Ising model on the triangular lattice, with J₁, J₂, W and h

The infinite triangular lattice consists of the integer points (x, y), with metric R² = x² + xy + y². Each site has a spin σ = ±1, and H = Σ J σᵢσⱼ + Σ W σᵢσⱼσₖ − Σ h σᵢ, counting each pair once, with couplings labelled by symmetry class. W acts on every image of the triangle (0,0), (1,0), (1,1) (6 per site).

class | R² | example | pairs per site
1 | 1 | (0,0) to (1,0) | 3
2 | 3 | (0,0) to (1,1) | 3

Bound the ground-state energy per site, E₀, for (J₁, J₂, W, h) = (3, −1, −1, 1), (3, 1, 1, 6), (3, −1, 1, 1), (−4, 4, −1, 3) and (4, 2, 1, 4).

With spatial averages M = ⟨σ⟩, C = ⟨σᵢσⱼ⟩ and T = ⟨σᵢσⱼσₖ⟩, the energy per site is E = 3J₁C₁ + 3J₂C₂ + 6WT − hM. An inequality that holds in every state of a small cluster can be averaged over all the cluster's symmetry images. That makes it a linear constraint on these moments in any configuration, periodic or not. Below, a, b, c, … are the values on a cluster's sites, in order, and brackets give the classes of their pairs. Each step adds a constraint that the last optimum violates, and minimizes E again. The steps were picked from a wider search, with the final certificate known.

For (3, −1, −1, 1), E = −M + 9C₁ − 3C₂ − 6T. Term by term, E ≥ −19 at the moments (M, C₁, C₂, T) = (1, −1, 1, 1).
On the pair a (0,0), b (1,0) [in class 1], L₁ = ⟨(1−a)(1−b)⟩ = 1 − 2M + C₁ ≥ 0. It was −2 at the last optimum; now linear programming gives E ≥ −18 at (0, −1, 1, 1).
On the equilateral triangle a (0,0), b (1,0), c (0,1) [all pairs in class 1], ⟨(a+b+c)²⟩ = 3 + 6C₁ ≥ 1, as the sum is odd, so L₂ = 1 + 3C₁ ≥ 0. It was −2; now E ≥ −37/3 at (1/3, −1/3, 1, 1).
On (0,0), (1,0), (1,1) [ac in class 2; abc in T], ⟨(1−a)(1+b)(1+c) + (1+a)(1+b)(1−c)⟩ = 2 + 2M − 2C₂ − 2T, so L₃ = 1 + M − C₂ − T ≥ 0. It was −2/3; now E ≥ −31/3 at (1/3, −1/3, 1/3, 1).
On (0,0), (1,0), (1,1) [ab, bc in class 1; ac in 2; abc in T], L₄ = ⟨(1−a)(1−b)(1−c)⟩ = 1 − 3M + 2C₁ + C₂ − T ≥ 0. It was −4/3; now E ≥ −25/3 at (1/3, −1/3, 1, 1/3).
The certificate is E + 25/3 = (1/2)L₁ + (11/6)L₂ + (9/2)L₃ + (3/2)L₄, in which no term is negative. From above, a search of periodic cells suggests σ = −1 only where x − y ≡ 0 mod 3 (3-site √3×√3 cell). Per cell 6 of 9 and 0 of 9 pairs are antiparallel, which matches the optimum, so E₀ = −25/3.
Relative to the ordering energy (a uniformly random configuration’s energy minus this one’s), 25/3, the gap went 128%, 116%, 48%, 24%, 0, and dropping one constraint reopens it to 44% (L₂), 45% (L₃) or 24% (L₄). Dropping just L₁ costs nothing. For general couplings the multipliers are (6W + h − 6J₂)/2 on L₁, (6J₁ + 6W − h)/6 on L₂, (−3J₂ − 6W)/2 on L₃ and (3J₂ − 6W)/2 on L₄. Varying h alone, the proof holds for 0 ≤ h ≤ 12. Above 12 the structure is beaten by σ = +1 everywhere, with moments (1, 1, 1, 1).

For (3, 1, 1, 6), E = −6M + 9C₁ + 3C₂ + 6T. With L₁ to L₄, E ≥ −38/3 at (1/9, −1/3, −1, −1).
On (0,0), (1,1) [in class 2], L₅ = ⟨(1−a)(1−b)⟩ = 1 − 2M + C₂ ≥ 0. It was −2/9; now E ≥ −12 at (1/3, −1/3, −1/3, −1).
On the rhombus a (0,0), b (1,0), c (0,1), d (1,1), add these lines, whose means follow the arrows:
  −(b + c) → −2M
  2bc + ab + ac + bd + cd → 6C₁
  abd + acd → 2T
Over 2⁴ states the least sum is −2, so L₆ = 1 − M + 3C₁ + T ≥ 0. It was −4/3; now E ≥ −9 at (0, 0, −1, −1).
On (2,0), (0,1), (1,2) [all pairs in class 2], (a+b+c)² ≥ 1 gives L₇ = 1 + 3C₂ ≥ 0. It was −2; now E ≥ −8 at (1/3, 1/9, −1/3, −1).
On the centred triangle a (1,−1), b (−1,0), c (0,0), d (0,1) [ab, ad, bd in class 2; abc, acd, bcd in T], ⟨(1−a)(1−b)(1+c)(1−d) + (1+a)(1+b)(1+c)(1+d)⟩ = 2 + 2M + 6C₂ + 6T, so L₈ = 1 + M + 3C₂ + 3T ≥ 0. It was −8/3; now E ≥ −32/5 at (3/5, 1/5, 7/15, −1).
On the sites of L₃, ⟨(1−a)(1−b)(1+c) + (1+a)(1−b)(1−c)⟩ = 2 − 2M − 2C₂ + 2T, so L₉ = 1 − M − C₂ + T ≥ 0. It was −16/15; now E ≥ −6 at (1/2, 0, 0, −1/2).
The certificate is E + 6 = (3/2)L₅ + 3L₆ + (3/4)L₈ + (3/4)L₉. Take σ = −1 only at (0,0), with periods (2,0), (0,2) (4-site 2×2 cell). Per cell 6 of 12 and 6 of 12 pairs are antiparallel, which matches the optimum, so E₀ = −6.
Relative to the ordering energy, 6, the gap went 111%, 100%, 50%, 33%, 6.7%, 0, and dropping one constraint reopens it to 33% (L₆), 33% (L₈) or 6.7% (L₉). Dropping just L₅ costs nothing. The simpler choice of σ = −1 only where y ≡ 0 mod 2 (2-site cell) has moments (0, −1/3, −1/3, 0), so the certificate's nonzero terms are L₅ = 2/3 and L₉ = 4/3, and it lies (3/2)·(2/3) + (3/4)·(4/3) = 2 above the lower bound.

For (3, −1, 1, 1), E = −M + 9C₁ − 3C₂ + 6T. With L₁ to L₉, E ≥ −11 at (−1, −1/3, 1, −1).
On the sites of L₄, L₁₀ = ⟨(1+a)(1+b)(1+c)⟩ = 1 + 3M + 2C₁ + C₂ + T ≥ 0. It was −8/3; now E ≥ −23/3 at (−1/3, −1/3, 1, −1/3).
The certificate is E + 23/3 = (13/6)L₆ + (31/12)L₉ + (5/4)L₁₀ + (5/3)(1 − C₂). Take σ = +1 only where x − y ≡ 0 mod 3 (3-site √3×√3 cell). Per cell 6 of 9 and 0 of 9 pairs are antiparallel, which matches the optimum, so E₀ = −23/3.
Relative to the ordering energy, 23/3, the gap went 43%, 0, and dropping one constraint reopens it to 4.3% (L₆), 25% (L₉) or 43% (L₁₀). As C₁ = −1/3 + (1/3)L₆ − (1/3)L₉ + (1/3)(1 − C₂), any configuration within ε of E₀ has −1/3 − (4/31)ε ≤ C₁ ≤ −1/3 + (1/5)ε.

For (−4, 4, −1, 3), E = −3M − 12C₁ + 12C₂ − 6T. With L₁ to L₁₀, E ≥ −23 at (1/3, 1, −1/3, 1).
On (0,0), (1,0), (1,1) [ab, bc in 1; ac in 2], (a−b+c)² ≥ 1 gives L₁₁ = 1 − 2C₁ + C₂ ≥ 0. It was −4/3; now E ≥ −43/3 at (1/9, 1/3, −1/3, 1).
On the sites of L₄, L₁₂ = ⟨(1+a)(1−b)(1+c)⟩ = 1 + M − 2C₁ + C₂ − T ≥ 0. It was −8/9; now E ≥ −11 at (1/3, 1/3, −1/3, 1/3).
On the centred triangle a (1,−1), b (−1,0), c (0,0), d (0,1) [ac, bc, cd in 1; ab, ad, bd in 2], ⟨(a+b−c+d−1)²⟩ = 5 − 4M − 6C₁ + 6C₂ ≥ 1, so L₁₃ = 2 − 2M − 3C₁ + 3C₂ ≥ 0. It was −2/3; now E ≥ −49/5 at (1/5, 1/5, −1/3, 7/15).
On the sites of L₈, ⟨(1−a)(1−b)(1−c)(1−d) + (1+a)(1+b)(1−c)(1+d)⟩ = 2 − 2M + 6C₂ − 6T, so L₁₄ = 1 − M + 3C₂ − 3T ≥ 0. It was −8/5; now E ≥ −9 at (1, 1, 1, 1).
The certificate is E + 9 = (9/4)L₁₂ + 2L₁₃ + (5/4)L₁₄ + (3/2)(1 − C₁). Take σ = +1 everywhere. Per cell 0 of 3 and 0 of 3 pairs are antiparallel, which matches the optimum, so E₀ = −9.
Relative to the ordering energy, 9, the gap went 156%, 59%, 22%, 8.9%, 0, and dropping one constraint reopens it to 8.9% (L₁₄). Dropping just L₁₂ or L₁₃ costs nothing. For general couplings the multipliers are (6J₂ + 6W − 3h)/4 on L₁₂, J₂ + 2W on L₁₃, (h − 2J₂ − 10W)/4 on L₁₄ and (3h − 6J₁ − 12J₂ − 18W)/2 on (1 − C₁). Varying h alone, the proof holds for 2 ≤ h ≤ 6.

For (4, 2, 1, 4), E = −4M + 12C₁ + 6C₂ + 6T. With L₁ to L₁₄, E ≥ −6 at (0, −1/3, −1/3, 0).
The certificate is E + 6 = (3/8)L₄ + (15/4)L₆ + L₇ + (7/8)L₈. Take σ = −1 only where y ≡ 0 mod 2 (2-site cell). Per cell 4 of 6 and 4 of 6 pairs are antiparallel, which matches the optimum, so E₀ = −6.
Relative to the ordering energy, 6, dropping one constraint reopens the gap to 3.7% (L₄), 33% (L₆) or 33% (L₈). Dropping just L₇ costs nothing. The simpler choice of σ = −1 everywhere has moments (−1, 1, 1, −1), so the certificate's nonzero terms are L₄ = 8, L₆ = 4 and L₇ = 4, and it lies (3/8)·8 + (15/4)·4 + 4 = 22 above the lower bound.

The searches whose results were kept took 0.6 s.